Raising a lower bound with dressed operators: 6 electrons in 5 orbitals of [CH₃O···H···SH]⁻ with H1 0.97 Å from O and 2.62 Å from S

The reacting complex [CH₃O···H···SH]⁻, with H1 0.97 Å from O and 2.62 Å from S, in a straight line. Bond lengths in Å: O–C 1.41. We keep 6 electrons in 5 atom-centred combinations of RHF/cc-pVDZ orbitals, and freeze the other 30. They are 1 = s(H1), 2 = sp(O→H1), 3 = sp(O→C), 4 = sp(C→O), 5 = sp(O).

Let a_p and b_p remove an up and a down electron from orbital p, and E_pq = a_p†a_q + b_p†b_q. Then H = Σ h_pq E_pq + ½ Σ (pq|rs) (E_pq E_rs − δ_qr E_ps) is defined by these rounded integrals, with h_pq = h_qp and (pq|rs) = (qp|rs) = (rs|pq). Any others are set to zero. That can drop small repulsion integrals, apart from their mean field, which we add to h. With that and the rounding, this H is only a model of the active space. Energies are in millihartree.
h11 = −2221, h22 = −4014, h33 = −3960, h44 = −2313, h55 = −3752, h12 = −445, h13 = −135, h14 = −56, h15 = −154, h23 = −165, h24 = −157, h25 = −215, h34 = −470, h35 = −211, h45 = −160
(11|11) = 772, (11|22) = 551, (11|33) = 421, (11|44) = 287, (11|55) = 387, (22|22) = 1055, (22|33) = 821, (22|44) = 409, (22|55) = 714, (33|33) = 1039, (33|44) = 531, (33|55) = 732, (44|44) = 760, (44|55) = 383, (55|55) = 882
(12|12) = 21, (13|13) = 7, (15|15) = 14, (23|23) = 75, (24|24) = 5, (25|25) = 53, (34|34) = 17, (35|35) = 65, (45|45) = 10
(11|12) = 45, (11|13) = −11, (11|14) = −9, (11|15) = −50, (11|23) = 14, (11|24) = 16, (11|25) = 25, (11|35) = −26, (11|45) = 5, (22|12) = 6, (22|13) = 16, (22|14) = −6, (22|15) = −3, (22|23) = 26, (22|24) = 29, (22|25) = 55, (22|34) = −14, (22|35) = −33, (22|45) = 20, (33|12) = −21, (33|13) = 35, (33|14) = −8, (33|15) = 25, (33|23) = 36, (33|24) = 13, (33|25) = −25, (33|34) = 12, (33|35) = 66, (33|45) = 3, (44|13) = 19, (44|14) = −17, (44|15) = 7, (44|23) = 24, (44|24) = −10, (44|25) = −25, (44|34) = 32, (44|35) = 34, (44|45) = −40, (55|12) = −24, (55|13) = 29, (55|14) = −5, (55|15) = 39, (55|23) = −63, (55|24) = 20, (55|25) = 14, (55|34) = −16, (55|35) = 16, (55|45) = 33
(12|13) = −4, (12|15) = −7, (12|23) = 7, (12|25) = 4, (12|34) = 3, (12|35) = −9, (13|23) = −4, (13|25) = −7, (13|35) = 11, (15|23) = −10, (15|25) = −9, (15|35) = 13, (23|24) = −4, (23|25) = −19, (23|34) = 9, (23|35) = −7, (23|45) = −11, (24|25) = 9, (24|35) = −8, (25|34) = −9, (25|35) = −42, (25|45) = 9, (34|35) = 7, (34|45) = −4, (35|45) = −8

E₀ is the lowest energy of this finite-basis H for 6 electrons with total spin 0. ⟨H⟩ is linear in the moments γ_pq = ⟨E_pq⟩ and Γ(pq|rs) = ⟨E_pq E_rs⟩ − δ_qr γ_ps, the spin-free one- and two-electron reduced density matrices (RDMs). As H is real, we can take the state to be real, with γ_pq = γ_qp and Γ(pq|rs) = Γ(rs|pq) = Γ(qp|sr). Minimizing ⟨H⟩ over all values of the moments that meet a chosen set of necessary conditions is a semidefinite program, and gives a lower bound (the variational 2-RDM method, or bootstrap).

Our operators are the excitations E_pq, the triplet excitations M_pq = √6 b_p†a_q, the singlet pairs S_pq = b_q a_p + b_p a_q, the triplet pairs T_pq = √6 a_q a_p, the hole pairs S† and T†, and c_p = √2 a_p and c†. The square roots only clear fractions. Averaging a state over all directions of its spin leaves γ and Γ unchanged, so we always do so, for trial states too. Then γ and Γ determine the averages of our operators' products. Normal ordering gives
⟨S_pq†S_rs⟩ = Γ(pr|qs) + Γ(ps|qr)
For holes, add 2δ_pq w_rs + 2δ_rs w_pq − δ_ps w_rq − δ_rq w_ps to each Γ(pq|rs), where w = δ − γ.

The N-representability conditions that we impose are:
- Sum rules, two for the number of electrons and one for the total spin: Σ γ_pp = 6, Σ_r Γ(pq|rr) = 5γ_pq and Σ_r Γ(pr|rq) = −γ_pq.
- Box bounds: 0 ≤ γ_pp ≤ 2, 0 ≤ Γ(pp|qq) ≤ 4, and any other γ is within ±1 and Γ within ±2.
- ⟨A†A⟩ ≥ 0 for each single operator A above.
- The square O†O has ⟨O†O⟩ ≥ 0 for every real combination O of the operators in a chosen basis, so that their moment matrix ⟨A†B⟩ is positive semidefinite. It has a block for each type of operator, and the constant 1 counts as type E. Complete blocks give the P (S, T), Q (S†, T†) and G (E, M) conditions.

This H is small enough to diagonalize, so we do that first. To make a trial state, we take the main kets of the exact lowest state, and optimize and round their amplitudes. This trial state, which we don't normalize, gives an upper bound. In its kets, pq creates the singlet pair a_p†b_q† + a_q†b_p†, and pp creates a_p†b_p†.
ψ = 500|22 33 55⟩ + 490|22 34 55⟩ + 407|12 33 55⟩ + 364|12 34 55⟩ + 325|22 44 55⟩ + 223|11 33 55⟩ + 211|12 44 55⟩ + 173|11 34 55⟩ + 90|11 44 55⟩ − 22|13 22 55⟩ − 18|14 22 55⟩ − 18|22 33 44⟩ − 14|11 22 33⟩ − 13|12 33 44⟩ + 13|14 23 55⟩ − 13|22 33 45⟩ − 13|23 44 55⟩ − 13|33 44 55⟩ − 12|11 22 34⟩ − 12|11 25 34⟩ + 12|14 22 33⟩ − 10|11 22 55⟩ − 10|11 25 33⟩ − 9|12 35 44⟩ − 9|13 44 55⟩ − 9|22 35 44⟩ − 8|11 25 44⟩ − 8|15 22 33⟩ − 7|11 22 44⟩ − 6|11 33 44⟩ − 6|11 35 44⟩ − 6|12 33 45⟩ − 6|13 22 44⟩ − 5|11 24 33⟩ + 4|13 22 45⟩
Its energy is U ≈ −13587.878, and its correlation energy, counted from the determinant of its most occupied natural orbitals, is 39. The orbitals hold 0.62, 1.38, 1.23, 0.77 and 2.00 electrons. By the gap we mean U minus the lower bound, and by a gain or loss a rise or fall of the lower bound. We also solve with complete blocks beforehand, and use that bound and E₀ to judge our progress and decide when to stop.

We start with these operators in the basis:
Complete blocks: E, M, S, T†
The bound is then −13592.50.

The solver's cost grows with the size of the moment matrix, so here we add dressed operators: fixed combinations of up to 6 terms, each of which takes only one row. To find candidates, we take the matrix that each block would have if it were complete, as 1 − θ times its value at the minimizer plus θ times its value in ψ. We search it for small submatrices with a negative eigenvalue, and round the lowest eigenvectors of the most promising. There are three ways to use each: imposing only its own square, adding it to the basis as one operator, so that it can mix with the others in its block, and adding each of its terms separately. Each way includes the one before. At each step we try each candidate as one operator, and keep the one that gains most. Afterwards we compare the three ways for the winner and a random sample of the others. Choices are made before rounding, and ties or very near ties are broken arbitrarily. Gains, losses and computed bounds follow from the rounded gaps, so a very small gain or loss shows as zero. Moments, matrix entries, weights and other diagnostics are each rounded from unrounded values, so they can disagree in the last digits, or show as zero when small. Numbers are computed in floating point unless they are called proved. Proved bounds are rounded outwards, and the windows between them come from the printed numbers, as do percentages. By the minimizer we mean the optimal moments, taken near their analytic centre if they aren't unique.

The dual solution is a certificate: it writes ⟨H⟩ as the bound plus nonnegative terms, such as weighted squares. A term's slack is its value in ψ, so the slacks add up to the gap and show where the bound, or ψ, falls short. In a tight certificate, an operator's square can therefore have a large weight only if the operator nearly annihilates ψ. A certificate's split into squares isn't unique, so squares that we quote in different places can come from different splits.

Step 1. The gap is 4.62. We try 6 candidates, and show 5.
The off-diagonal moments that lower the minimizer's energy most, relative to ψ, are γ25 = 0.001 (−0.002 in ψ; coefficient −430 in ⟨H⟩, counting every term with this moment), Γ(23|23) = −0.027 (−0.007 in ψ; coefficient 75 in ⟨H⟩) and γ35 = 0.007 (0.004 in ψ; coefficient −422 in ⟨H⟩).
The minimizer has Γ(35|35) = −0.031 (−0.013 in ψ; coefficient 65 in ⟨H⟩) and Γ(55|55) = 1.987 (1.996 in ψ). For A = S55†, B = S33† and C = S34†,
⟨A†A⟩ = 4 − 4γ55 + 2Γ(55|55) = 0
⟨A†B⟩ = 2Γ(35|35) = −0.063, ⟨B†B⟩ = 4 − 4γ33 + 2Γ(33|33) = 0.420
⟨A†C⟩ = 2Γ(35|45) = 0.065, ⟨B†C⟩ = −2γ34 + 2Γ(33|34) = −0.690, ⟨C†C⟩ = 2 − γ33 − γ44 + Γ(33|44) + Γ(34|43) = 1.12
So O = A + 0.8B + 0.4C has ⟨O†O⟩ = −0.042, against 0.0073 in ψ.
θ | O | ⟨O†O⟩ | in ψ | gain from its square | as one operator | as separate terms
0 | S22† + S55† + 0.9 S33† + 0.5 S34† + 0.4 S12† | −0.16 | 0.005 | 2.07 | 2.07 | 2.20
0 | S55† + 0.8 S33† + 0.4 S34† + 0.3 S22† | −0.073 | 0.016 | 1.09 | 1.09 | 1.38
0.7 | S55† + 0.9 S22† + 0.9 S33† + 0.5 S34† + 0.4 S12† | −0.15 | 0.002 | 2.15 | 2.15 | 2.20
0.7 | S55† + 0.8 S33† + 0.4 S34† + 0.2 S22† | −0.067 | 0.0081 | 1.15 | 1.15 | 1.38
0 | S55† + 0.8 S33† + 0.4 S34† | −0.042 | 0.0073 | 0.56 | 0.56 | 0.68
We keep S55† + 0.9 S22† + 0.9 S33† + 0.5 S34† + 0.4 S12†. The operator S12† + 1.5 S22† puts an electron into the bonding combination of s(H1) and sp(O→H1), φ1 + 1.5φ2 (where φ_p is orbital p), which already holds 1.98 electrons. So its square averages to only 0.065 in ψ, against 1.0 for S12† alone.

Step 2. The gap is 2.468. We try 6 candidates, and show 5.
Slack in each block or other part of the certificate, leaving out any that rounds to zero: E 1.25, M 0.67, S 0.13, S† 0.07, T† 0.35.
The minimizer has Γ(25|35) = 0.017 (0.006 in ψ; coefficient −84 in ⟨H⟩) and Γ(15|55) = 0.004 (0.009 in ψ; coefficient 78 in ⟨H⟩). For A = S55†, B = S15†, C = S23† and D = S44†,
⟨A†A⟩ = 4 − 4γ55 + 2Γ(55|55) = 0.0026
⟨A†B⟩ = −2γ15 + 2Γ(15|55) = −0.0022, ⟨B†B⟩ = 2 − γ11 − γ55 + Γ(11|55) + Γ(15|51) = 0.003
⟨A†C⟩ = 2Γ(25|35) = 0.033, ⟨B†C⟩ = Γ(12|53) + Γ(13|52) = 0.006, ⟨C†C⟩ = 2 − γ22 − γ33 + Γ(22|33) + Γ(23|32) = 0.20
⟨A†D⟩ = 2Γ(45|45) = −0.042, ⟨B†D⟩ = 2Γ(14|54) = −0.01, ⟨C†D⟩ = 2Γ(24|34) = 0.03, ⟨D†D⟩ = 4 − 4γ44 + 2Γ(44|44) = 1.33
So O = A + 0.4B − 0.2C + 0.04D has ⟨O†O⟩ = −0.0069, against 0.0047 in ψ.
θ | O | ⟨O†O⟩ | in ψ | gain from its square | as one operator | as separate terms
0 | S55† + 0.5 S15† − 0.5 S23† − 0.2 S24† + 0.04 S44† | −0.011 | 0.0060 | 0.190 | 0.191 | 0.430
0.7 | S12† + S34† + 0.9 S22† + 0.7 S33† + 0.54 S44† + 0.4 S11† | −0.023 | 0.0012 | 0.083 | 0.092 | 0.213
0.7 | S34† + 0.8 S25† + 0.8 S33† + 0.45 S44† | −0.011 | 0.0006 | 0.100 | 0.184 | 0.246
0 | S55† + 0.4 S15† − 0.2 S23† + 0.04 S44† | −0.0069 | 0.0047 | 0.123 | 0.124 | 0.332
0 | S55† + 0.4 S45† − 0.2 S23† | −0.0050 | 0.0062 | 0.059 | 0.061 | 0.236
We keep S55† + 0.5 S15† − 0.5 S23† − 0.2 S24† + 0.04 S44†. The operator S24† + 1.3 S23† puts an electron into the bonding combination of sp(C→O) and sp(O→C), φ4 + 1.3φ3, which already holds 1.98 electrons. So its square averages to only 0.017 in ψ, against 0.41 for S24† alone.

Step 3. The gap is 2.277. We try 7 candidates, and show 5.
Terms with most slack, taking at most one from each block: the square of E32 − 0.94 E23 + 0.77 E53 + 0.74 E41 + … with weight 28 has 0.43; the square of T34† + 0.99 T12† + 0.14 T35† + 0.11 T14† + … with weight 80 has 0.28.
The minimizer has Γ(22|22) = 0.883 (0.887 in ψ). For A = S22†, B = S12† and C = S33†,
⟨A†A⟩ = 4 − 4γ22 + 2Γ(22|22) = 0.2463
⟨A†B⟩ = −2γ12 + 2Γ(12|22) = −0.4937, ⟨B†B⟩ = 2 − γ11 − γ22 + Γ(11|22) + Γ(12|21) = 0.9919
⟨A†C⟩ = 2Γ(23|23) = −0.029, ⟨B†C⟩ = 2Γ(13|23) = 0.001, ⟨C†C⟩ = 4 − 4γ33 + 2Γ(33|33) = 0.43
So O = A + 0.5B + 0.07C has ⟨O†O⟩ = −0.0013, against 0.0025 in ψ.
θ | O | ⟨O†O⟩ | in ψ | gain from its square | as one operator | as separate terms
0.7 | S12† + S34† + 0.85 S22† + 0.7 S33† + 0.53 S44† + 0.45 S11† | −0.026 | 0.0005 | 0.216 | 0.222 | 0.385
0.7 | S34† + 0.9 S33† + 0.8 S25† + 0.5 S15† + 0.4 S44† | −0.013 | 0.0004 | 0.079 | 0.217 | 0.389
0 | S12† + 0.7 S22† + 0.7 S34† + 0.7 S44† + 0.5 S11† | −0.018 | 0.0060 | 0.101 | 0.182 | 0.312
0 | S25† + 0.9 S33† + 0.56 S34† | −0.0067 | 0.0033 | 0.046 | 0.143 | 0.295
0 | S22† + 0.5 S12† + 0.07 S33† | −0.0013 | 0.0025 | 0.014 | 0.094 | 0.135
We keep S12† + S34† + 0.85 S22† + 0.7 S33† + 0.53 S44† + 0.45 S11†. The operator S11† + 1.5 S12† puts an electron into the bonding combination of s(H1) and sp(O→H1), φ1 + 1.5φ2, which already holds 1.98 electrons. So its square averages to only 0.037 in ψ, against 1.8 for S11† alone.

Step 4. The gap is 2.055. We try 7 candidates, and show 5.
The minimizer has Γ(23|53) = −0.007 (0.000 in ψ; coefficient −14 in ⟨H⟩) and Γ(33|33) = 0.665 (0.669 in ψ). For A = S25†, B = S33† and C = S34†,
⟨A†A⟩ = 2 − γ22 − γ55 + Γ(22|55) + Γ(25|52) = 0.003
⟨A†B⟩ = 2Γ(23|53) = −0.0137, ⟨B†B⟩ = 4 − 4γ33 + 2Γ(33|33) = 0.425
⟨A†C⟩ = Γ(23|54) + Γ(24|53) = 0.0119, ⟨B†C⟩ = −2γ34 + 2Γ(33|34) = −0.6889, ⟨C†C⟩ = 2 − γ33 − γ44 + Γ(33|44) + Γ(34|43) = 1.120
So O = A + B + 0.6C has ⟨O†O⟩ = −0.0086, against 0.0042 in ψ.
θ | O | ⟨O†O⟩ | in ψ | gain from its square | as one operator | as separate terms
0 | S33† + 0.9 S25† + 0.9 S34† + 0.7 S15† + 0.3 S44† | −0.017 | 0.0036 | 0.090 | 0.116 | 0.290
0 | S25† + S33† + 0.6 S34† | −0.0086 | 0.0042 | 0.057 | 0.077 | 0.240
0.7 | S34† + 0.9 S33† + 0.8 S25† + 0.6 S15† + 0.4 S44† | −0.015 | 0.0004 | 0.097 | 0.103 | 0.290
0 | S33† + 0.8 S25† + 0.7 S15† + 0.6 S34† | −0.013 | 0.0034 | 0.080 | 0.102 | 0.266
0 | S15† + S33† + 0.6 S34† | −0.0061 | 0.0037 | 0.042 | 0.060 | 0.152
We keep S33† + 0.9 S25† + 0.9 S34† + 0.7 S15† + 0.3 S44†. The operator S44† + 1.3 S34† puts an electron into the bonding combination of sp(C→O) and sp(O→C), φ4 + 1.3φ3, which already holds 1.98 electrons. So its square averages to only 0.056 in ψ, against 1.3 for S44† alone.

Step 5. The gap is 1.939. We try 7 candidates, and show 5.
The minimizer has Γ(24|25) = −0.0034 (−0.0002 in ψ; coefficient 18 in ⟨H⟩) and Γ(22|22) = 0.883 (0.887 in ψ). For A = S22†, B = S45† and C = S12†,
⟨A†A⟩ = 4 − 4γ22 + 2Γ(22|22) = 0.2458
⟨A†B⟩ = 2Γ(24|25) = −0.0068, ⟨B†B⟩ = 2 − γ44 − γ55 + Γ(44|55) + Γ(45|54) = 0.0023
⟨A†C⟩ = −2γ12 + 2Γ(12|22) = −0.4935, ⟨B†C⟩ = Γ(14|25) + Γ(15|24) = 0.0055, ⟨C†C⟩ = 2 − γ11 − γ22 + Γ(11|22) + Γ(12|21) = 0.992
So O = A + 0.8B + 0.5C has ⟨O†O⟩ = −0.0047, against 0.0021 in ψ.
θ | O | ⟨O†O⟩ | in ψ | gain from its square | as one operator | as separate terms
0.7 | S22† + 0.9 S12† + 0.8 S35† + 0.6 S45† + 0.3 S11† | −0.014 | 0.0005 | 0.095 | 0.154 | 0.241
0.7 | S12† + S22† + S35† + 0.38 S11† | −0.012 | 0.0007 | 0.082 | 0.151 | 0.214
0 | S22† + 0.8 S35† + 0.6 S45† + 0.5 S12† | −0.011 | 0.0022 | 0.081 | 0.119 | 0.235
0 | S22† + 0.8 S45† + 0.5 S12† | −0.0047 | 0.0021 | 0.040 | 0.063 | 0.140
0 | S35† − 0.7 S25† | −0.00018 | 0.0015 | 0.000 | 0.056 | 0.167
We keep S22† + 0.9 S12† + 0.8 S35† + 0.6 S45† + 0.3 S11†. The operator S12† + 0.7 S11† puts an electron into the bonding combination of sp(O→H1) and s(H1), φ2 + 0.7φ1, which already holds 1.98 electrons. So its square averages to only 0.009 in ψ, against 1.0 for S12† alone.

With 5 dressed operators, the bound is −13589.663 and the gap is 1.785. We stop here, because the gap meets our target of 1.845. We did try 7 more candidates, which would have gained up to 0.165, but we leave them out. The operators' squares alone would leave a gap of 1.992, and their separate terms (13 operators) would leave 1.461.
For comparison, a greedy search with up to 5 plain operators picks these, with the gap after each: S22†, S33†, S34† and S55† → 3.24; S12† → 2.422.

Completing every block, which gives all of P, Q and G, would leave a gap of 1.416. Adding the T1 and T2 conditions as well, ⟨O†O + OO†⟩ ≥ 0 for every cubic O, would leave 0.197.

The sum-of-squares certificate for the conditions that we chose, rounded to rational numbers and verified in exact arithmetic, proves E₀ ≥ −13589.664. These are some of its main squares:
weight | operator | slack
259 | E11 + 0.83 E21 − 0.3 E12 − 0.64 + … | 0.16
238 | E44 + 0.79 E34 − 0.42 E33 − 0.42 E43 + … | 0.15
116 | E22 + 0.62 E52 − 0.59 E21 − 0.69 + … | 0.15
60 | E23 + 0.84 E33 − 0.6 E41 − 0.96 + … | 0.17
49 | M21 − 0.7 M22 − 0.37 M12 + 0.31 M34 + … | 0.05
26 | M34 − 0.98 M33 − 0.53 M43 − 0.37 M52 + … | 0.04
To see why E44 and E43 go together, note that E44|22 44 55⟩ = E43|22 34 55⟩. These kets have amplitudes 325 and 490 in ψ, so they cancel in E44 − 0.66 E43. Its square averages to 0.054 in ψ, against 1.0 for E44 alone.

With the trial state, we have proved −13589.664 ≤ E₀ ≤ −13587.878, a window of 1.786, or 4.6% of ψ's correlation energy. Our earlier diagonalization gave E₀ ≈ −13588.068, so the lower bound is off by 1.596 and the upper by 0.190.